Relaxation rate of a birth–death process with self-repressed production

A count n = 0, 1, 2, … rises by one at rate b(n) = 40/(n + 5) (self-repressed production) and falls by one at rate d(n) = n + 0.02n(n − 1)(n − 2) (decay + three-body loss). Bound the generator's gap Δ, with no cut-off on n.

Bounds are rounded outwards (lower ones down, upper ones up), and the constant B in Hardy's inequality is rounded up. Percentages come from the printed bounds.

For any observable f, the differences f(n+1) − f(n) decay under a tridiagonal matrix whose row n is −d(n), a(n) = b(n) + d(n+1), −b(n+1). Constants drop out, so its lowest level is Δ. A positive trial vector with successive ratios v(n) gives Chen's Barta-type bound Δ ≥ inf κ(n), κ = a(n) − d(n)/v(n−1) − b(n+1)v(n).
With v = 1, κ = (3n⁴ + 30n³ + 107n² + 460n + 3500)/[50(n + 5)(n + 6)], and runs 7/3, 41/21, 321/175, 431/225, 487/225, 141/55, …. Its least value is at n = 2, so Δ ≥ 321/175.

From π(n+1)/π(n) = b(n)/d(n+1), the equilibrium π runs 0.0049, 0.039, 0.130, 0.239, 0.267, 0.191, 0.091, 0.030, 0.0067, …, with median 4. Hardy's inequality gives Δ ≥ 1/(4B), where B is the largest product of a tail's probability and the resistance Σ1/(πb) between it and the median. From the unrounded π, the largest on each side are 0.1745 × 2.178 for n ≤ 2 and 0.1285 × 2.151 for n ≥ 6. So Δ ≥ 1/(4 × 0.381) ≥ 0.656.

To force κ ≥ x, take p(n) = b(n+1)v(n) from the pivots p(n) = a(n) − x − b(n)d(n)/p(n−1):
n | b | d | a | p at x = 2.14, rounded down | at 2.16, up
0 | 8 | 0 | 9 | 6.86 | 6.84
1 | 20/3 | 1 | 26/3 | 5.55 | 5.54
2 | 40/7 | 2 | 1546/175 | 4.63 | 4.62
3 | 5 | 3.12 | 9.48 | 3.97 | 3.95
4 | 40/9 | 4.48 | 479/45 | 3.48 | 3.45
5 | 4 | 6.2 | 12.4 | 3.13 | 3.06
6 | 40/11 | 8.4 | 816/55 | 2.93 | 2.7
7 | 10/3 | 11.2 | 1354/75 | 3.17 | 2.07
8 | 40/13 | 14.72 | 7201/325 | – | −1.88
As p(7) ≥ b(8), continue with v = 1. Then κ(8 + j) − 2.14 ≥ (3j⁴ + 126j³ + 1872j² + 11187j + 22202)/[50(j + 13)(j + 14)] ≥ 0, so Δ ≥ 2.14. The pivot −1.88 shows that a finite block has a level at or below 2.16, so Δ ≤ 2.16.

The same two tests, with x optimized:
pivots kept | tail v | Δ ≥ | Δ ≤ | width over the best upper bound | seconds
2 | 1 | 1.83 | 6.25 | 206% | 0.2
3 | 1 | 1.88 | 4.53 | 123% | 0.2
5 | 1 | 1.98 | 2.76 | 36% | 0.2
6 | 1 | 2.078 | 2.39 | 15% | 0.1
8 | 1 | 2.1452 | 2.165 | 0.92% | 0.1
9 | 1 | 2.14874 | 2.1515 | 0.13% | 0.1
11 | 1 | 2.14927 | 2.14930 | 0.0014% | 0.1

So 2.14927 ≤ Δ ≤ 2.14930, a width of 0.0014% of the upper bound. Hardy reaches 31% of that bound, and v = 1 reaches 85%. The test function n has ⟨b⟩/Var n ≈ 4.64/2.13, about 1.01 times that bound (uncertified).